A one-particle bond with moving nuclei: masses 30, 30 and 1 and charges 0.9, 0.9 and −1

In the 3D continuum (ħ = 1), three particles with masses 30, 30 and 1 and charges 0.9, 0.9 and −1 have
H = p₁²/60 + p₂²/60 + p₃²/2 + 0.81/r₁₂ − 0.9/r₁₃ − 0.9/r₂₃.
E is the bottom of the spectrum at zero total momentum, with no exchange symmetry imposed.

Final and intermediate bounds are rounded outwards (lower ones down, upper ones up) unless uncertified, with their coefficients and those of P rounded in the safe direction. Gaps come from the printed bounds.

1. Trial states. Any state's mean energy bounds E from above. With R = r₁₂, take ψ² = Rⁿ exp(−r₁₃ − r₂₃ − (b − 1)R). Integrating out particle 3 leaves R the weight (3 + 3R + R²)Rⁿ⁺²e^(−bR), and a factor 1/r₁₃ replaces the bracket by 3 + 3R. Below, the integrals are in units of n!/bⁿ⁺¹. By parts, ψ = e^(−F) has ⟨pᵢ²⟩ = ⟨∇ᵢ²F⟩/2. With ⟨1/r₂₃⟩ = ⟨1/r₁₃⟩, that gives ⟨p₃²⟩ = ⟨1/r₁₃⟩ and ⟨p₁²⟩ = ⟨p₂²⟩ = ⟨2/r₁₃ + 2(b − 1)/R − n/R²⟩/4. The kinetic energy is T = (31/60)⟨1/r₁₃⟩ + (2(b − 1)⟨1/R⟩ − n⟨1/R²⟩)/120, and the net attraction is V = 1.8⟨1/r₁₃⟩ − 0.81⟨1/R⟩. The best dilation gives −V²/(4T). A scan up to n = 24 suggests the last of these:
n = 0, b = 1.2: the norm is 6/1.2² + 18/1.2³ + 24/1.2⁴ ≈ 26.1574, and ⟨1/r₁₃⟩ ≈ (6/1.2² + 18/1.2³)/26.1574 ≈ 0.55752 and ⟨1/R⟩ ≈ (3/1.2 + 6/1.2² + 6/1.2³)/26.1574 ≈ 0.38761.
So T ≤ 0.28935, V ≥ 0.68957 and E ≤ −0.68957²/(4·0.28935) ≤ −0.4108.
n = 3, b = 2.4: the norm is 60/2.4² + 360/2.4³ + 840/2.4⁴ ≈ 61.7766, and ⟨1/r₁₃⟩ ≈ (60/2.4² + 360/2.4³)/61.7766 ≈ 0.59016, ⟨1/R⟩ ≈ (12/2.4 + 60/2.4² + 120/2.4³)/61.7766 ≈ 0.39007 and ⟨1/R²⟩ ≈ (3 + 12/2.4 + 20/2.4²)/61.7766 ≈ 0.18570.
So T ≤ 0.30938, V ≥ 0.74633 and E ≤ −0.74633²/(4·0.30938) ≤ −0.4501.
n = 9, b = 4.7: the norm is 330/4.7² + 3960/4.7³ + 17160/4.7⁴ ≈ 88.2470, and ⟨1/r₁₃⟩ ≈ (330/4.7² + 3960/4.7³)/88.2470 ≈ 0.60150, ⟨1/R⟩ ≈ (30/4.7 + 330/4.7² + 1320/4.7³)/88.2470 ≈ 0.38569 and ⟨1/R²⟩ ≈ (3 + 30/4.7 + 110/4.7²)/88.2470 ≈ 0.16275.
So T ≤ 0.32236, V ≥ 0.77029 and E ≤ −0.77029²/(4·0.32236) ≤ −0.4601.

2. Fixed nuclei, from below. Dropping p₁² and p₂² can only lower E (Brattsev and Epstein). With r₁ and r₂ for r₁₃ and r₂₃, in units of length 10/9, E is at least 0.81 times the least value of ε + 0.9/R, where ε is the lowest level of h = −∇²/2 − 1/r₁ − 1/r₂ with centres R apart. Put ξ = (r₁ + r₂)/R, η = (r₂ − r₁)/R, x = η² and ψ = (ξ + c)^σ·e^(−pξ)P(x), with σ = 2R/(2p) − 1. Then hψ/ψ + 2p²/R² = (GP/P − f)/(2r₁r₂), where y = 1/(ξ + c),
f = σ[2pc + σ + 1 − 2(p(c² − 1) + cσ)y + (σ − 1)(c² − 1)y²] and GP = (1 − x)(p²P − 2P′ − 4xP″) + 4xP′.
By Barta's inequality, P > 0 and GP ≥ P·max f prove that h is at least −2p²/R². P comes from the power series, and a polynomial is nonnegative on [0, 1] if its coefficients' running sums are.
R = 1.4, p = 1.14: σ = 2.8/2.28 − 1 ≈ 0.22807, and c = 0.9 gives f ≤ 0.749 + 0.006y + 0.034y² ≤ 0.762 for 0 < y ≤ 1/1.9. P = 1 + 0.26x has GP − 0.762P = 0.0176 + 0.400176x − 0.337896x² ≥ 0. So R²ε ≥ −2.5992.
R = 2.8, p = 1.93: σ = 5.6/3.86 − 1 ≈ 0.45078, and c = 0.9 gives f ≤ 2.220 − 0.035y + 0.048y² ≤ 2.22 for 0 < y ≤ 1/1.9. P = 1 + 0.752x + 0.159x² has GP − 2.22P = 0.0009 + 0.0107848x + 0.6181543x² − 0.5922591x³ ≥ 0. So R²ε ≥ −7.4498.
R = 6.7, p = 3.85: σ = 13.4/7.7 − 1 ≈ 0.74026, and c = 0.9 gives f ≤ 6.419 + 0.097y + 0.037y² ≤ 6.481 for 0 < y ≤ 1/1.9. P = 1 + 4.17x + 3.74x² + 1.47x³ + 0.33x⁴ has GP − 6.481P = 0.0015 + 0.101555x + 0.087385x² + 0.085855x³ + 4.72362x⁴ − 4.891425x⁵ ≥ 0. So R²ε ≥ −29.645.

3. Between those distances. R²ε is concave, since in units of R the operator R²h is linear in R. So it lies above its chords, and for U = ε + 0.9/R:
R ≤ 0.68: the united atom gives R²ε ≥ −2R², and U ≥ −0.677.
0.68 to 1.4: R²ε ≥ 0.656 − 2.326R, so U ≥ 0.656/R² − 1.426/R ≥ −0.775, with the minimum at R ≈ 0.920.
1.4 to 2.8: R²ε ≥ 2.251 − 3.465R, so U ≥ 2.251/R² − 2.565/R ≥ −0.731, with the minimum at R ≈ 1.76.
2.8 to 6.7: R²ε ≥ 8.487 − 5.692R, so U ≥ 8.487/R² − 4.792/R ≥ −0.677, with the minimum at R ≈ 3.54.
R ≥ 6.7: ε rises with R (Lieb and Simon), so U ≥ −29.645/6.7² ≥ −0.661.
So E ≥ −0.81·0.775 ≥ −0.6278.

Result: −0.6278 ≤ E ≤ −0.4601. The gap is 36.4% of the trial state's total binding, 0.4601. The continuum starts with the atom of particles 1 and 3, at −(30/31)·0.9²/2 = −243/620. So the system is bound by at least 0.0681, against 0.0188 from n = 0. The exact fixed-nucleus curve, which guided each R and p, would give −0.531 as the lower bound (uncertified).

Second case. Three particles with masses 30, 30 and 1 and charges 1, 1 and −1 have
H = p₁²/60 + p₂²/60 + p₃²/2 + 1/r₁₂ − 1/r₁₃ − 1/r₂₃.

1. Trial states. The kinetic energy is T = (31/60)⟨1/r₁₃⟩ + (2(b − 1)⟨1/R⟩ − n⟨1/R²⟩)/120, and the net attraction is V = 2⟨1/r₁₃⟩ − ⟨1/R⟩. The best dilation gives −V²/(4T). A scan up to n = 24 suggests the last of these:
n = 0, b = 1.1: the norm is 6/1.1² + 18/1.1³ + 24/1.1⁴ ≈ 34.87467, and ⟨1/r₁₃⟩ ≈ (6/1.1² + 18/1.1³)/34.87467 ≈ 0.529965 and ⟨1/R⟩ ≈ (3/1.1 + 6/1.1² + 6/1.1³)/34.87467 ≈ 0.349647.
So T ≤ 0.27440, V ≥ 0.71028 and E ≤ −0.71028²/(4·0.27440) ≤ −0.4596.
n = 3, b = 2.3: the norm is 60/2.3² + 360/2.3³ + 840/2.3⁴ ≈ 70.9474, and ⟨1/r₁₃⟩ ≈ (60/2.3² + 360/2.3³)/70.9474 ≈ 0.57691, ⟨1/R⟩ ≈ (12/2.3 + 60/2.3² + 120/2.3³)/70.9474 ≈ 0.37242 and ⟨1/R²⟩ ≈ (3 + 12/2.3 + 20/2.3²)/70.9474 ≈ 0.16911.
So T ≤ 0.30192, V ≥ 0.78140 and E ≤ −0.78140²/(4·0.30192) ≤ −0.5055.
n = 10, b = 4.8: the norm is 396/4.8² + 5148/4.8³ + 24024/4.8⁴ ≈ 108.9934, and ⟨1/r₁₃⟩ ≈ (396/4.8² + 5148/4.8³)/108.9934 ≈ 0.584778, ⟨1/R⟩ ≈ (33/4.8 + 396/4.8² + 1716/4.8³)/108.9934 ≈ 0.363132 and ⟨1/R²⟩ ≈ (3 + 33/4.8 + 132/4.8²)/108.9934 ≈ 0.143166.
So T ≤ 0.31321, V ≥ 0.80642 and E ≤ −0.80642²/(4·0.31321) ≤ −0.5190.

2. Fixed nuclei, from below. With r₁ and r₂ for r₁₃ and r₂₃, E is at least the least value of ε + 1/R, where ε is the lowest level of h = −∇²/2 − 1/r₁ − 1/r₂ with centres R apart.
R = 1.7, p = 1.31: σ = 3.4/2.62 − 1 ≈ 0.29771, and c = 0.9 gives f ≤ 1.089 − 0.011y + 0.040y² ≤ 1.095 for 0 < y ≤ 1/1.9. P = 1 + 0.3105x + 0.0283x² has GP − 1.095P = 0.0001 + 0.00015155x + 0.05072808x² − 0.04856563x³ ≥ 0. So R²ε ≥ −3.4322.
R = 3.7, p = 2.38: σ = 7.4/4.76 − 1 ≈ 0.55462, and c = 0.895 gives f ≤ 3.226 − 0.025y + 0.050y² ≤ 3.227 for 0 < y ≤ 1/1.895. P = 1 + 1.218x + 0.384x² + 0.057x³ has GP − 3.227P = 0.0014 + 0.0043532x + 0.0067224x² + 0.3578022x³ − 0.3228708x⁴ ≥ 0. So R²ε ≥ −11.3288.
R = 9, p = 4.99: σ = 18/9.98 − 1 ≈ 0.80361, and c = 0.92 gives f ≤ 8.828 + 0.044y + 0.025y² ≤ 8.858 for 0 < y ≤ 1/1.92. P = 1 + 8.021x + 12.65x² + 8.543x³ + 3.23x⁴ + 0.796x⁵ has GP − 8.858P = 0.0001 + 0.0995841x − 0.0811371x² − 0.0126047x³ + 0.0144287x⁴ + 19.9021886x⁵ − 19.8204796x⁶ ≥ 0. So R²ε ≥ −49.8002.

3. Between those distances. R²ε is concave, since in units of R the operator R²h is linear in R. So it lies above its chords, and for U = ε + 1/R:
R ≤ 0.73: the united atom gives R²ε ≥ −2R², and U ≥ −0.631.
0.73 to 1.7: R²ε ≥ 0.715 − 2.440R, so U ≥ 0.715/R² − 1.44/R ≥ −0.726, with the minimum at R ≈ 0.993.
1.7 to 3.7: R²ε ≥ 3.281 − 3.949R, so U ≥ 3.281/R² − 2.949/R ≥ −0.663, with the minimum at R ≈ 2.23.
3.7 to 9: R²ε ≥ 15.529 − 7.259R, so U ≥ 15.529/R² − 6.259/R ≥ −0.631, with the minimum at R ≈ 4.96.
R ≥ 9: ε rises with R (Lieb and Simon), so U ≥ −49.8002/9² ≥ −0.615.
So E ≥ −0.726.

Result: −0.726 ≤ E ≤ −0.5190. The gap is 39.9% of the trial state's total binding, 0.5190. The continuum starts with the atom of particles 1 and 3, at −(30/31)·1²/2 = −15/31. So the system is bound by at least 0.0351, which the state with n = 0 fails to prove. The exact fixed-nucleus curve would give −0.603 as the lower bound (uncertified).